Flux 0 or π in the Hubbard model on a chain with triangles, four-rings and three sites per cell

Spin-½ electrons move on an infinite one-dimensional lattice with sites A, B and C in each cell. Each cell's bonds, with the far end's cell offset in brackets, are of four types:
  α: A–B
  β: A–C, B–C
  γ: A–B(1)
  δ: C–C(1)
Coordination numbers are 3 for A and B, and 4 for C.

  H = −Σ_bonds t T_ij + Σ_sites U d_i,

with T_ij = Σ_σ (c†_iσ c_jσ + h.c.), n_i = n_i↑ + n_i↓ and d_i = n_i↑ n_i↓. Here t = 1 and U = 12. In a second model t has the opposite sign on A–B, in every cell. Which has the lower ground-state energy per site e, at n = 1/3, 2/3, 1, 4/3 and 5/3 electrons per site?

Bounds are rounded outwards (lower ones down, upper ones up). Gaps come from the printed numbers.

Only the product of signs around a ring matters. The mean diagonal element of the k-th power of the matrix −t_ij sums closed walks of k steps. For k = 2 to 5 it is 10/3, −2, 22 and −30 in the first model, and 10/3, 2, 22 and 30 in the second, so rings of three sites tell them apart.

Lower bounds come from Anderson's argument. In a symmetry-averaged state equivalent terms have equal means, so one cell of H − μ Σ n_i has the same mean as any cluster operator h with the same total coefficient for each type of term. That mean is at least the lowest level of h over all particle numbers, or the sum of these if several clusters share h. The equivalent sites are A ~ B. In the second model the symmetries may change signs of c, so within a type a hopping on a reversed bond counts with a minus sign. The coefficients are optimized on the sites A0 B0 C0 B1 (I) and A0 B0 C0 C1 (II), and then on C0 A1 B1 C1 A2 B2 C2 C3, there with T_ij and S_i·S_j allowed on further pairs (S_i the spin at i), in 7 s a point. Sites are named by position, so B1 is site B of cell 1. Upper bounds are from matrix-product states of bond dimension up to 56. The gap between the two is given relative to the energy that the upper bound gains over uncorrelated sites, filled at random so as to minimize just the on-site terms.

For the first model at n = 1, with sites numbered from 1 as listed, the coefficients on four sites, at μ = 6.24, round to
  h on I = −0.9 T_12 − 0.73 T_13 − 0.2 T_23 − T_14 + 17.71 d_1 + 2.45 d_2 + 2.39 d_4 − 0.04 d_3 − 8.78 n_1 − 1.3 n_2 − 1.09 n_4 − 0.02 n_3.
  h on II = −0.1 T_12 − 1.07(T_13 + T_23)/2 − T_34 + 1.45(d_1 + d_2)/2 + 9.72 d_3 + 2.32 d_4 − 1.31(n_1 + n_2)/2 − 4.97 n_3 − 1.25 n_4.
With 0, 1, 2, … electrons the lowest levels are about 0.00, −9.07, −10.87, −11.883, −11.887, −11.889, −10.82, −9.08, 0.13 on I; 0.00, −5.34, −7.08, −7.82, −8.335, −8.333, −8.17, −6.68, −1.57 on II. The proved minima give e ≥ [−11.8894 − 8.3347 + 6.24 × 3]/3 ≥ −0.502. A separate certificate, not shown, has less rounded coefficients, and its own minima over all particle numbers give −0.500.

For the second, the coefficients on four sites, at μ = 5.76, round to
  h on I = 0.9 T_12 − 0.73 T_13 − 0.2 T_23 − T_14 + 17.71 d_1 + 2.45 d_2 + 2.39 d_4 − 0.04 d_3 − 8.93 n_1 − 1.15 n_2 − 1.3 n_4 + 0.06 n_3.
  h on II = 0.1 T_12 − 1.07(T_13 + T_23)/2 − T_34 + 1.45(d_1 + d_2)/2 + 9.72 d_3 + 2.32 d_4 − 0.14(n_1 + n_2)/2 − 4.76 n_3 − 1.06 n_4.
The levels are about 0.00, −9.21, −10.95, −12.019, −12.017, −12.013, −11.00, −9.20, −0.13 on I; 0.00, −5.12, −6.60, −6.763, −6.765, −6.25, −5.51, −3.76, 1.57 on II. The proved minima give e ≥ [−12.0194 − 6.7646 + 5.76 × 3]/3 ≥ −0.502. A separate certificate with less rounded coefficients gives −0.500.

The table's other lower bounds, including all those on 8 sites, come from separate certificates that are not shown. Unless stated otherwise, what follows uses the better lower bound in each row.
n | model | lower bound, 4 sites | lower bound, 8 sites | upper bound | uncorrelated sites | gap
1/3 | first | −1.017 | −0.918 | −0.862 | 0 | 6.5%
1/3 | second | −0.805 | −0.730 | −0.685 | 0 | 6.6%
2/3 | first | −1.232 | −0.998 | −0.944 | 0 | 5.7%
2/3 | second | −1.093 | −0.946 | −0.901 | 0 | 5.0%
1 | first | −0.500 | −0.323 | −0.292 | 0 | 11%
1 | second | −0.500 | −0.323 | −0.292 | 0 | 11%
4/3 | first | 2.907 | 3.054 | 3.099 | 4.000 | 5.0%
4/3 | second | 2.768 | 3.002 | 3.056 | 4.000 | 5.7%
5/3 | first | 7.195 | 7.270 | 7.315 | 8.000 | 6.6%
5/3 | second | 6.983 | 7.082 | 7.138 | 8.000 | 6.5%

The second energy minus the first lies, at
  n = 1/3: between −0.730 + 0.862 = 0.132 and −0.685 + 0.918 = 0.233, so the first model is lower.
  n = 2/3: between −0.946 + 0.944 = −0.002 and −0.901 + 0.998 = 0.097, so these bounds do not decide. The trial energies differ by 0.043.
  n = 1: between −0.323 + 0.292 = −0.031 and −0.292 + 0.323 = 0.031, so these bounds do not decide. The energies are in fact equal: up to signs of c the second model reverses every t, and so does particle–hole conjugation.
  n = 4/3: between 3.002 − 3.099 = −0.097 and 3.056 − 3.054 = 0.002, so these bounds do not decide. The trial energies differ by −0.043.
  n = 5/3: between 7.082 − 7.315 = −0.233 and 7.138 − 7.270 = −0.132, so the second model is lower.
The 4-site bounds already decide n = 1/3 and 5/3. By continuity the two energies cross between n = 1/3 and 5/3.